Anticommutation bounds for the Kitaev–Ising model on a 16-site fragment of the honeycomb lattice

With Pauli matrices X, Y, Z on 16 sites, H is the sum of
ZᵢZⱼ + 4XᵢXⱼ on i–j = 2–5, 3–4, 6–8, 7–9, 10–11, 12–15
ZᵢZⱼ + 4YᵢYⱼ on i–j = 1–2, 3–6, 4–7, 8–9, 11–14, 13–16
5ZᵢZⱼ on i–j = 5–6, 8–11, 9–12, 10–13, 14–15
Bound its lowest eigenvalue E₀.

Bounds, including those on the stars' eigenvalues, are rounded outwards (lower ones down, upper ones up). Percentages come from the printed bounds.

The 29 terms alone give E₀ ≥ −12×1 − 12×4 − 5×5 = −85. If strings P anticommute in pairs, (Σ cP)² = Σ c². Split H into such groups, and add up their minima:
  4X₂X₅ + 4Y₁Y₂ ≥ −√32
  4X₃X₄ + 4Y₄Y₇ ≥ −√32
  4X₆X₈ + 4Y₃Y₆ + 5Z₅Z₆ ≥ −√57
  4X₇X₉ + 4Y₈Y₉ + 5Z₉Z₁₂ ≥ −√57
  4X₁₀X₁₁ + 4Y₁₁Y₁₄ + 5Z₈Z₁₁ ≥ −√57
  4X₁₂X₁₅ + 5Z₁₄Z₁₅ ≥ −√41
  4Y₁₃Y₁₆ + 5Z₁₀Z₁₃ ≥ −√41
  the 12 terms left, one by one, ≥ −12
So E₀ ≥ −12×1 − 2×√32 − 3×√57 − 2×√41 ≥ −58.770.

Halving some terms between two groups does better:
  Z₂Z₅ + 2Y₁Y₂ ≥ −√5
  2X₂X₅ + Z₁Z₂ ≥ −√5
  2X₂X₅ + 2Y₁Y₂ ≥ −√8
  Z₃Z₄ + 2Y₄Y₇ ≥ −√5
  2X₃X₄ + Z₃Z₆ ≥ −√5
  2X₃X₄ + Z₄Z₇ ≥ −√5
  4X₆X₈ + 4Y₃Y₆ + 5Z₅Z₆ ≥ −√57
  Z₇Z₉ + 2Y₄Y₇ ≥ −√5
  4X₇X₉ + 4Y₈Y₉ + 5Z₉Z₁₂ ≥ −√57
  4X₁₀X₁₁ + 4Y₁₁Y₁₄ + 5Z₈Z₁₁ ≥ −√57
  4X₁₂X₁₅ + 5Z₁₄Z₁₅ ≥ −√41
  4Y₁₃Y₁₆ + 5Z₁₀Z₁₃ ≥ −√41
  the 6 terms left, one by one, ≥ −6
So E₀ ≥ −6×√5 − √8 − 6×1 − 3×√57 − 2×√41 ≥ −57.701.

Or split H into stars, each with half of each of one site's bonds. Their lowest eigenvalues are at least −2.5 for {1,16}, −3.373 for {2,3,4,7}, −3.702 for {5,10,12,13,14,15} and −4.624 for {6,8,9,11}, so E₀ ≥ −59.2.

From above, take a stabilizer state with Z₃Z₄ = X₃X₄ = Z₆Z₈ = Z₇Z₉ = Z₁₀Z₁₁ = Z₁₂Z₁₅ = Z₁Z₂ = Y₁Y₂ = Z₈Z₉ = Z₁₁Z₁₄ = Z₁₃Z₁₆ = Z₅Z₆ = Z₈Z₁₁ = Z₉Z₁₂ = Z₁₀Z₁₃ = −1. Then Z₁₄Z₁₅ = Z₁₂Z₁₅·Z₈Z₉·Z₁₁Z₁₄·Z₈Z₁₁·Z₉Z₁₂ = −1. The other 13 terms average 0, as each anticommutes with one of these (Z₂Z₅ with Y₁Y₂, X₂X₅ with Z₁Z₂, X₆X₈ with Z₈Z₉, X₇X₉ with Z₈Z₉, X₁₀X₁₁ with Z₁₁Z₁₄, X₁₂X₁₅ with Z₉Z₁₂, Z₃Z₆ with X₃X₄, Y₃Y₆ with Z₃Z₄, …). So E₀ ≤ −5×5 − 2×4 − 9×1 = −42.

A Lanczos vector on 65,536 states certifies E₀ ≤ −52.27888. Relative to that upper bound, the groups are 10% off, the stars 13% and the stabilizer state 20%. A moment bound minimizes ⟨H⟩ requiring only ⟨O†O⟩ ≥ 0, for O in the span of 1 and:
  the 48 single Paulis (166 moments after symmetry): no gain over −85
  the 29 terms, knowing only which anticommute (Lovász): E₀ ≥ −56.435, 7.9% off
  the terms, with their true products (397 moments): E₀ ≥ −56.435, 7.9% off
  + all strings on a site or bond (1214 moments, 0.7 s): E₀ ≥ −53.792, 2.9% off
  + products of touching terms (2497 moments, 4 s): E₀ ≥ −52.677, 0.76% off

Uncertified means of each type of term:
term | Lovász | last relaxation | a ground state
ZZ on 2–5, 3–4, 6–8, … | −0.808 | −0.699 | −0.699
XX | −0.592 | −0.495 | −0.473
ZZ on 1–2, 3–6, 4–7, … | −0.808 | −0.771 | −0.794
YY | −0.592 | −0.578 | −0.570
ZZ on 5–6, 8–11, 9–12, … | −0.732 | −0.724 | −0.732